Partition function of an Ising spin glass on a 3×3 cylinder

Spins σ = ±1 on sites a to i have H = −ΣJσσ′ over 15 bonds.
J = 1: ad, ag, bc, be, de, dg, ef, eh, fi
J = −1: ab, bh, cf, ci, gh, hi
Bound ln Z at kT = 2.

Bounds are rounded outwards (lower ones down, upper ones up), and the gaps between them come from the printed numbers.

As a trial state, keep only the tree ab, ad, bc, ci, dg, ef, fi, gh. Correlations multiply along it, with t = tanh(1/2) = 0.4621, so the other bonds' J⟨σσ⟩ are: ag via d, t²; be via cif, −t⁴; bh via adg, −t⁴; cf via i, t²; de via abcif, t⁶; eh via ficbadg, −t⁸; hi via gdabc, t⁶. Gibbs–Bogoliubov adds (2t² − 2t⁴ + 2t⁶ − t⁸)/T to 9 ln 2 + 8 ln cosh(1/2), so ln Z ≥ 7.375. Retuning the tree's correlations gives 7.462, with ad moving most, to 0.66.

If a random tree contains each bond with probability ρ, then H is the mean of tree models with couplings J/ρ, and convexity bounds ln Z from above. With the two trees
ab, ag, bc, be, dg, eh, fi, hi
ad, bc, bh, cf, ci, de, ef, gh
equally likely, ln Z ≤ 9 ln 2 + 7 ln cosh(1) + ln cosh(1/2) ≤ 9.395. Over all 1,728 spanning trees, ρ is the effective resistance: 4/9 on be, bh, eh; 19/36 on ad, ag, cf, ci, dg, fi; 7/12 on ab, bc, de, ef, gh, hi. That gives 9.350.

Any n sites can hold Σρ ≤ n − 1, and within that limit the best ρ evens out |J|/ρ. The densest part is the whole graph, with Σ|J| = 15 for eight tree bonds. So ln Z ≤ 9 ln 2 + 8 ln cosh(15/16) ≤ 9.335, whatever the signs.

Splitting Z by the relative signs of some spins merges them into one, which feels the sum of their fields. Each line bounds one branch's ln Z with its own best ρ, after any constant ΣJσσ′/T among the merged spins.
b = e: field −a + c + d + f; 1/2 + 8 ln 2 + 7 ln cosh(6/7) ≤ 8.353
b = −e: field −a + c − d − f − 2h; −1/2 + 8 ln 2 + 7 ln cosh(1) ≤ 8.082
b = e = g: field c + 2d + f − h; 1/2 + 7 ln 2 + ln cosh(1) + 4 ln cosh(7/8) + ln cosh(1/2) ≤ 7.2743
b = e = −g: field −2a + c + f + h; 1/2 + 7 ln 2 + ln cosh(1) + 4 ln cosh(7/8) + ln cosh(1/2) ≤ 7.2743
b = −e = g: field c − f − 3h; −1/2 + 7 ln 2 + ln cosh(3/2) + 3 ln cosh(1) + ln cosh(1/2) ≤ 6.6290
b = −e = −g: field −2a + c − 2d − f − h; −1/2 + 7 ln 2 + 2 ln cosh(5/4) + 4 ln cosh(7/8) ≤ 6.9919
b = e = g = i: field 2d + 2f − 2h; 1/2 + 6 ln 2 + 3 ln cosh(1) + 2 ln cosh(1/2) ≤ 6.201
b = e = g = −i: field 2c + 2d; 1/2 + 6 ln 2 + 2 ln cosh(1) + 2 ln cosh(1/2) ≤ 5.767
b = e = −g = i: field −2a + 2f; 1/2 + 6 ln 2 + 2 ln cosh(1) + 2 ln cosh(1/2) ≤ 5.767
b = e = −g = −i: field −2a + 2c + 2h; 1/2 + 6 ln 2 + 3 ln cosh(1) + 2 ln cosh(1/2) ≤ 6.201
b = −e = g = i: field −4h; −1/2 + 6 ln 2 + ln cosh(2) + 2 ln cosh(1/2) ≤ 5.225
b = −e = g = −i: field 2c − 2f − 2h; −1/2 + 6 ln 2 + 2 ln cosh(5/4) + ln cosh(1) + ln cosh(1/2) ≤ 5.485
b = −e = −g = i: field −2a − 2d − 2h; −1/2 + 6 ln 2 + 2 ln cosh(5/4) + ln cosh(1) + ln cosh(1/2) ≤ 5.485
b = −e = −g = −i: field −2a + 2c − 2d − 2f; −1/2 + 6 ln 2 + 4 ln cosh(5/4) ≤ 6.202
The table sums Z over these branches and those of further splits, giving each its own retuned tree for the lower bound. The spins are picked greedily for the upper bound, in an untimed search. Gaps are relative to ln Z − 9 ln 2, which by enumeration is 1.671.
spins merged | ln Z ≥ | ln Z ≤ | gap | time
be | 7.652 | 8.920 | 76% | 0.08 s
beg | 7.781 | 8.462 | 41% | 0.1 s
begi | 7.903 | 7.933 | 1.8% | 0.07 s
begia | 7.906 | 7.921 | 0.90% | 0.09 s
begiac | 7.908 | 7.909 | 0.060% | 0.05 s

Of three rings of 3 bonds, beh is frustrated; of six rings of 4 bonds, all are frustrated. Enumeration gives the levels −9 (×8), −7 (×24), −5 (×48), −3 (×88), … and ln Z = 7.909. Bethe's choice ρ = 1 gives 8.040, which the bounds already show to be too high. At other temperatures, without branching, ln Z is bounded as follows.
T | tree ≥ | exact | reweighted ≤
8 | 6.30 | 6.36 | 6.46
4 | 6.52 | 6.70 | 7.09
1 | 10.89 | 11.52 | 15.88
1/2 | 19.44 | 20.13 | 30.70